A spin-1 Coulomb problem with Rashba coupling

In effective atomic units, H = ½p² + 0.2(S_xp_y − S_yp_x) − 1/r, with spin-1 matrices S. Enclose E, the lowest level with J_z = L_z + S_z = 2 and even parity in z, in the 3D continuum.

Bounds are rounded outwards (lower ones down, upper ones up). Gaps and percentages come from the printed numbers.

Without the attraction, H₀ has the lowest band ½p² − √((0.2p_y)² + (0.2p_x)²). Its minimum is at |p| = 0.2, where the energy is E₀ = −0.2²/2 = −0.02.

Absorbing the coupling into a matrix gauge field costs at most (0.04 + 0.04)/2, so the diamagnetic inequality gives E ≥ −0.5 − 0.04 = −0.54. Giving 0.355p² to the attraction puts its lowest level in this sector, n = 2, at −0.125/0.71. Then the band of H₀ − 0.355p² starts at −0.2²/0.58 = −2/29. Together, E ≥ −0.2451. From above, the trial function r e^(−λr) with nℓ, m, spin = 2p, 1, +1 has ⟨H⟩ = 0.5λ² − 0.5λ, and λ = 0.5 gives E ≤ −0.125.

To prove E ≥ ε, show that H − ε has no negative eigenvalue. For a share t of the kinetic energy, write H − ε = [t(p² + λ²)/2 − 1/r] + W. The bracket is diagonal in the Sturmians, which are Coulomb functions with the common exponent λ and ⟨1/r⟩ = 1. Its entries are tλn − 1, with n = radial nodes + ℓ + 1, so only the first few are negative. If W ≥ 0, then W ≥ WP(PWP)⁻¹PW for any projector P (Aronszajn), and with P on a few Sturmians that leaves a finite matrix. For one function φ, with w = ⟨s, Wφ⟩ on each Sturmian s, the determinant changes sign, so that one negative eigenvalue is lifted, if ⟨φ, Wφ⟩ + Σw²/(tλn − 1) < 0. Sturmians left out of a table have w = 0.

Take t = 0.67, λ = 0.6 and ε = −0.182. Then the band of H₀ − 0.335p² starts at −0.2²/0.66 = −2/33. That is at least ε + tλ²/2 = −0.0614, so W ≥ 0. For the single Sturmian φ with nℓ, m, spin = 2p, 1, +1,
  Wφ = [0.396/r + 0.002 + 0.2(S_xp_y − S_yp_x)]φ.
The table has each operator's element between s and φ at λ = 1. By scaling, w is their sum with the weights 0.002/0.6 ≈ 0.0033333 and 0.2, plus 0.396 for s = φ.
s (nℓ, m, spin) | overlap | S_xp_y − S_yp_x | w | tλn − 1 | w²/(tλn − 1)
2p, 1, +1 | 2 | 0 | 0.4027 | −0.196 | −0.8274
3p, 1, +1 | −1 | 0 | −0.003333 | 0.206 | 5.4e-5
3d, 2, 0 | 0 | −√2 | −0.2828 | 0.206 | 0.3882
The last column and ⟨φ, Wφ⟩ = 0.4027 add up to −0.036 < 0. That lifts the bracket's only negative entry, so E ≥ −0.182.

A mixture φ = Σ c·s does better, at t = 0.72, λ = 0.5 and ε = −0.165. Then the band of H₀ − 0.36p² starts at −0.2²/0.56 = −1/14. That covers ε + tλ²/2 = −0.075. With ⟨X⟩ for ⟨s, Xφ⟩ at λ = 0.5,
  w = ⟨s, Wφ⟩ = 0.14·n·c + 0.04⟨1⟩ + 0.2⟨S_xp_y − S_yp_x⟩.
s (nℓ, m, spin) | c | ⟨1⟩ | ⟨S_xp_y − S_yp_x⟩ | w | tλn − 1 | w²/(tλn − 1)
2p, 1, +1 | 15 | 56.00 | −9.899 | 4.460 | −0.28 | −71.04
3p, 1, +1 | 2 | −18.00 | −1.732 | −0.2264 | 0.08 | 0.6407
3d, 2, 0 | 7 | 39.551 | −25.456 | −0.5692 | 0.08 | 4.050
4p, 1, +1 | 0 | −6.3246 | 3.1305 | 0.3731 | 0.44 | 0.32
4d, 2, 0 | 1 | −9.146 | −3.464 | −0.4986 | 0.44 | 0.57
4f, 3, −1 | 2 | 16.00 | −14.85 | −1.210 | 0.44 | 3.328
4f, 1, +1 | 0 | 0 | −3.834 | −0.7668 | 0.44 | 1.336
5p, 1, +1 | 0 | 0 | 0.7746 | 0.1549 | 0.8 | 0.030
5d, 2, 0 | 0 | −3.7417 | 0.92582 | 0.03550 | 0.8 | 0.0016
5f, 3, −1 | 0 | −5.657 | −2.449 | −0.7161 | 0.8 | 0.6410
5f, 1, +1 | 0 | 0 | −0.6325 | −0.1265 | 0.8 | 0.020
5g, 2, 0 | 0 | 0 | −1.069 | −0.2138 | 0.8 | 0.057
Here Σ cw = 59.54 and the last column sums to −60.05. Their total is negative, so E ≥ −0.165.

Now P takes all Sturmians with n ≤ N. The upper bound is Rayleigh–Ritz's in the same shells, with its own λ, and both are checked in interval arithmetic.
N | functions | λ | t | lower | upper | gap/binding | seconds, given λ
2 | 1 | 0.6 | 0.67 | −0.182 | −0.125 | 0.40 | 0.008
3 | 3 | 0.6 | 0.624 | −0.1659 | −0.1562 | 0.068 | 0.009
4 | 7 | 0.6 | 0.618 | −0.16375 | −0.16329 | 0.0032 | 0.009
6 | 19 | 0.6 | 0.617 | −0.16361759 | −0.1636157 | 1.3e-5 | 0.01
8 | 37 | 0.6 | 0.61 | −0.1636171561 | −0.1636171503 | 4.0e-8 | 0.01
The binding energy obeys 0.1436171503 ≤ E₀ − E ≤ 0.1436171561, and relative gaps use its lower end. The earlier lower bounds fall short of the best upper one by 262% (diamagnetic inequality), 57% (shared kinetic energy), 13% (one-function projection) and 0.96% (mixture).

Perturbation theory from −1/8 adds −0.04 (ℓ = 2) at second order. Its total, −0.16500, is below the best lower bound by 0.96% of the binding energy.

Keeping only the lowest angular momenta, at N = 6 and the same λ, with t searched afresh:
max ℓ | its weight in ψ at N = 8 (uncertified) | lower | upper
1 | 0.6877 | −0.182 | −0.124
2 | 0.2675 | −0.1658 | −0.1565
3 | 0.0438 | −0.163696 | −0.16344
4 | 9.4e-4 | −0.1636224 | −0.163600

The best Ritz function's moments (uncertified), with the first trial's in brackets, are ⟨1/r⟩ ≈ 0.254 (0.250), ⟨r⟩ ≈ 4.90 (5.00), ⟨S_xp_y − S_yp_x⟩ ≈ −0.368 (0) and ⟨S_z⟩ ≈ 0.651 (1.00).

Varying a factor on the coupling:
factor | E₀ | binding at least | at most
0.3 | −0.0018 | 0.12679 | 0.12680
0.7 | −0.0098 | 0.13456 | 0.13457
1 | −0.02 | 0.14361 | 0.14362
1.4 | −0.0392 | 0.15821 | 0.15822

The sector's lowest level of H + g(S_xp_y − S_yp_x) is concave in g, and its slope is the mean ⟨S_xp_y − S_yp_x⟩. So the chords between lower bounds at ±g and E ≤ −0.1636171503 enclose that mean.
g | lower at g | lower at −g | mean ≥ | ≤
0.06 | −0.1881886786 | −0.1443635135 | −0.410 | −0.320
0.006 | −0.1658501795 | −0.1614371089 | −0.3722 | −0.3633
0.0006 | −0.1638380900 | −0.1633967519 | −0.36824 | −0.36733